Sharing out the kinetic energy in LiH₁₂¹⁴⁺ as a centred hexagonal prism

Nucleus 1 (charge 3) is at (0,0,0); nuclei 2–7 (charge 1) are at height z = 0.48, 0.8 from the z axis, at azimuths 0°, 60°, …, 300°; nuclei 8–13 (charge 1) are at height z = −0.48, 0.8 from the z axis, at azimuths 0°, 60°, …, 300°. They are held fixed. An electron in ℝ³, at distances r₁, …, r₁₃ from them, has H = −½Δ − 3/r₁ − 1/r₂ − … − 1/r₁₃ in atomic units. How well do fragments of fewer than 13 nuclei bound its ground energy E from below?

Bounds are rounded outwards (lower ones down, upper ones up). Gaps, and the percentages of them closed, come from the printed bounds.

The point group D₆h makes the sites within {2–13} equivalent. The distances are
site | to 1 | to 2–13
1 | – | 0.933 (×12)
2 | 0.933 | 0.8 (×2), 0.96, 1.25 (×2), 1.39 (×2), 1.6, 1.69 (×2), 1.87

If H is an average of Hamiltonians with charges on fewer sites, E is at least the average of their ground energies, since H's ground state is a trial state for each of these fragments. If each fragment's weight is shared among its images under D₆h, it's enough to match the total charges 3 on {1} and 12 on {2–13}. Single atoms do best with charge 15 each and the weights 1/5 and 4/5, which gives E ≥ −112.5. For more sites, a search with linear programs picks weights, and charges in steps of 1. Beyond pairs it skips some sets of sites, favouring the most spread out. Pairs are certified in spheroidal coordinates, larger fragments by Birman–Schwinger.

With nearest-neighbour pairs:
−½Δ − 7/r₁ − 7/r₂ (sites 0.933 apart) ≥ −32.40, weight 3/7
−½Δ − 7/r₂ − 7/r₃ (sites 0.8 apart) ≥ −34.04, weight 1/14
−½Δ − 8/r₂ − 8/r₃ ≥ −42.57, weight 1/2
The charges add up: (3/7)(7) = 3 on {1}; (3/7)(7) + (1/14)(14) + (1/2)(16) = 12 on {2–13}. So E ≥ −(3/7)(32.40) − (1/14)(34.04) − (1/2)(42.57) ≥ −37.61.

With all pairs:
−½Δ − 8/r₁ − 8/r₂ (sites 0.933 apart) ≥ −40.83, weight 3/8
−½Δ − 7/r₂ − 7/r₁₁ (sites 1.87 apart) ≥ −28.26, weight 1/2
−½Δ − 8/r₂ − 8/r₁₁ ≥ −36.30, weight 1/8
The charges add up: (3/8)(8) = 3 on {1}; (3/8)(8) + (1/2)(14) + (1/8)(16) = 12 on {2–13}. So E ≥ −(3/8)(40.83) − (1/2)(28.26) − (1/8)(36.30) ≥ −33.98.

With triples:
−½Δ − 5/r₁ − 5/r₂ − 5/r₁₁ (sites 0.933, 0.933, 1.87 apart) ≥ −23.47, weight 3/5
−½Δ − 5/r₂ − 5/r₄ − 5/r₁₂ (sites 1.39, 1.69, 1.69 apart) ≥ −19.39, weight 2/5
The charges add up: (3/5)(5) = 3 on {1}; (3/5)(10) + (2/5)(15) = 12 on {2–13}. So E ≥ −(3/5)(23.47) − (2/5)(19.39) ≥ −21.84.

With quadruples:
−½Δ − 3/r₁ − 4/r₂ − 4/r₄ − 4/r₁₂ (sites 0.933, 0.933, 0.933, 1.39, 1.69, 1.69 apart) ≥ −18.19, weight 1
Its images average to H, so E ≥ −18.19.

All 13 nuclei together, with 18 Sturmian shells each, give −17.274 ≤ E ≤ −17.256 in 6.3 s. Gaps are measured from −17.256.
fragments | site sets tried | lower | gap/(−E) | previous gap closed | added time
atoms | 2 | −112.5 | 552% | – | –
nearest-neighbour pairs | 2 | −37.61 | 118% | 79% | 0.1 s
all pairs | 8 | −33.98 | 97% | 18% | 0.4 s
triples | 7 | −21.84 | 27% | 73% | 10 s
quadruples | 7 | −18.19 | 5.4% | 80% | 14 s

By weight, the chosen pairs are 1.52 apart, against 1.27 over all 78 pairs. Searching again without one pair and its equivalents takes −33.98 to −43.72 for {1,2} and −34.25 for {2,11}. The pair bound lets each fragment choose its own state, with these uncertified moments:
state | ⟨−½Δ⟩ | ⟨1/r⟩ at 1 | ⟨1/r⟩ at 2–13
{1,2}, charges 8, 8 | 30.8 | 4.48 | 4.48
{2,11}, charges 7, 7 | 24.5 | – | 3.77
{2,11}, charges 8, 8 | 32.0 | – | 4.27
all 13 | 5.0 | 3.14 | 1.07
On average they pay 27.8 of kinetic energy for 61.8 of attraction, where the real state pays 5.0 for 22.3.

The nuclei repel by at least 92.18, so the −37.61 from nearest-neighbour pairs, unlike the atoms' bound, puts this geometry above −4.5, the energy of Li²⁺ and 12 distant bare nuclei.